Sturmian bounds for H₄³⁺ as an evenly spaced chain

Nuclei 1–4, each of charge 1, are fixed on the z axis at 0, 2, 4 and 6. An electron in ℝ³, at distances r₁, …, r₄ from them, has H = −½Δ − 1/r₁ − 1/r₂ − 1/r₃ − 1/r₄ in atomic units. We enclose its ground energy E.

Bounds are rounded outwards (lower ones down, upper ones up), and the ratios Mv/v up for E's lower bound and down for its upper one. Gaps and percentages of −E come from the printed bounds.

The point group D∞h makes the sites within {1,4} and {2,3} equivalent. The table gives the distances Rᵢⱼ, the potential of the other charges Zⱼ, and ⟨H⟩ (rounded up) in each nucleus's own 1s orbital. Distances, overlaps and matrices are shown rounded, but used unrounded.
site | to 1 | to 2 | to 3 | to 4 | Σ Zⱼ/Rᵢⱼ | 1s energy
1 | 0 | 2 | 4 | 6 | 0.917 | −1.38
2 | 2 | 0 | 2 | 4 | 1.25 | −1.69
Site 2 gives E ≤ −1.69, and merging all 4 units of charge gives E ≥ −8.

In the inner product of −½Δ + k²/2, k/rᵢ = Σₙ Pᵢₙ/n, where Pᵢₙ projects on the n² Sturmians of shell n about site i (hydrogen orbitals, all with exponent k). So H ≥ −k²/2 exactly when K = Σ ZᵢPᵢₙ/n is at most k (Birman–Schwinger). Past shell N, replacing 1/n by 1/(N+1) raises K and gives a lower bound on E, while replacing it by 0 gives an upper bound. As Σₙ Pᵢₙ = 1, either leaves a finite matrix.

For N = 1, K ≤ 2 + ½Σ ZᵢPᵢ₁, and that sum's nonzero eigenvalues are those of Mᵢⱼ = S(Rᵢⱼ)Zⱼ, with the overlap S(R) = (1+kR)e^(−kR). For a positive v, the top one lies between the least and greatest (Mv)ᵢ/vᵢ (Collatz–Wielandt). At k = 2.55, S(2) = 0.037 and the rest are under 0.0005. Here are M, with its columns summed over equivalent sites, and a v:
M | 1,4 | 2,3 | v | Mv/v
1 | 1.000 | 0.038 | 1 | 1.038
2 | 0.038 | 1.037 | 1 | 1.075
So K ≤ 2 + 1.075/2 ≤ 2.55, and E ≥ −3.25125.
For the upper bound, K ≥ Σ ZᵢPᵢ₁. At k = 1.38, S(2) = 0.238, S(4) = 0.026 and S(6) = 0.0024. Here are M, with its columns summed over equivalent sites, and a v:
M | 1,4 | 2,3 | v | Mv/v
1 | 1.002 | 0.264 | 2 | 1.398
2 | 0.264 | 1.238 | 3 | 1.414
So K reaches 1.398 ≥ 1.38, and E ≤ −0.9522.

For N = 2, K ≤ 4/3 + Σ Zᵢ(2Pᵢ₁/3 + Pᵢ₂/6). The ground state is positive, hence symmetric, which leaves 6 functions: the 1s, the 2s and the 2p that points away from the centroid, each summed over equivalent sites and divided by the root of their number. With w = kR, overlaps along a bond are e^(−w) times −2w²/3 (1s, 2s), 1+w−2w²/3+w³/3 (2s, 2s), 2w(1+w)/3 (1s, facing 2p), w(1+w−w²)/3 (2s, facing 2p), 1+w−w³/3 (parallel 2pσ) and 1+w+w²/3 (2pπ). At k = 2.15, let G be the Gram matrix, and d be 2.15 − 4/3 divided by 2Zᵢ/3 or Zᵢ/6. Then G ≤ diag(d) proves K ≤ k.
G | 1s on 1,4 | 2s on 1,4 | 2p on 1,4 | 1s on 2,3 | 2s on 2,3 | 2p on 2,3 | d
1s on 1,4 | 1.000 | −0.0003 | −0.0003 | 0.074 | −0.176 | 0.196 | 1.225
2s on 1,4 | −0.0003 | 1.002 | 0.002 | −0.176 | 0.296 | −0.223 | 4.9
2p on 1,4 | −0.0003 | 0.002 | 1.002 | −0.216 | 0.290 | −0.250 | 4.9
1s on 2,3 | 0.074 | −0.176 | −0.216 | 1.072 | −0.167 | −0.206 | 1.225
2s on 2,3 | −0.176 | 0.296 | 0.290 | −0.167 | 1.264 | 0.257 | 4.9
2p on 2,3 | 0.196 | −0.223 | −0.250 | −0.206 | 0.257 | 1.288 | 4.9
diag(d) − G has the positive pivots 0.225, 3.90, 3.90, 0.109, 2.86 and 3.24, so E ≥ −2.31125.

More shells, with k tuned, give these bounds in interval arithmetic. Only functions invariant under D∞h are needed, as the ground state is positive.
N | functions | tail 4/(N+1) | lower | upper | gap/(−E) | time
1 | 2 | 2 | −3.21 | −0.97 | 122% | 30 ms
2 | 6 | 4/3 | −2.23 | −1.26 | 53% | 10 ms
3 | 12 | 1 | −1.97 | −1.53 | 24% | 20 ms
4 | 20 | 4/5 | −1.89 | −1.68 | 11% | 20 ms
6 | 42 | 4/7 | −1.848 | −1.795 | 2.9% | 20 ms
8 | 72 | 4/9 | −1.839 | −1.817 | 1.2% | 20 ms
12 | 156 | 4/13 | −1.8334 | −1.8268 | 0.36% | 60 ms
16 | 272 | 4/17 | −1.8322 | −1.8291 | 0.17% | 0.1 s
20 | 420 | 4/21 | −1.8317 | −1.8300 | 0.093% | 0.3 s
From N = 12 to 20 the gap falls like N^−2.7. The upper bound passes site 2's −1.69 by N = 6. An uncertified Ritz calculation in 208 Gaussians gives −1.8310.

A cut only misprices the weight beyond it. Here, uncertified, are the N = 20 trial state's weights ⟨Pᵢₙ⟩ in percent, the Gaussians' ⟨1/rᵢ⟩ = −∂E/∂Zᵢ, and the same derivative of the N = 2 lower bound.
site | n=1 | 2 | 3 | 4 | 5 | 6 | n>6 | ⟨1/rᵢ⟩ | at N=2
1 | 5.5 | 11.7 | 22.4 | 23.6 | 15.4 | 8.7 | 12.7 | 0.392 | 0.750
2 | 44.0 | 24.3 | 18.1 | 7.1 | 3.4 | 0.8 | 2.3 | 0.832 | 1.11
So ⟨−½Δ⟩ ≈ −1.831 + 2×0.392 + 2×0.832 ≈ 0.62. Cutting only some sites from 20 shells to 2 drops the lower bound from −1.832 to −2.102 for {1,4} (15% of −E) and −1.894 for {2,3} (3.4%).

Changing the charge of {1,4}, at N = 20:
charge | E
0.25 | [−1.27920, −1.27840]
0.5 | [−1.4583, −1.4571]
0.75 | [−1.6413, −1.6399]
1 | [−1.8317, −1.8300]
1.25 | [−2.0386, −2.0359]
1.5 | [−2.2919, −2.2846]
E is concave in it, with slope −2⟨1/r₁⟩. So the chords from 1 to 0.75 and 1.25 prove 0.37 ≤ ⟨1/r₁⟩ ≤ 0.418.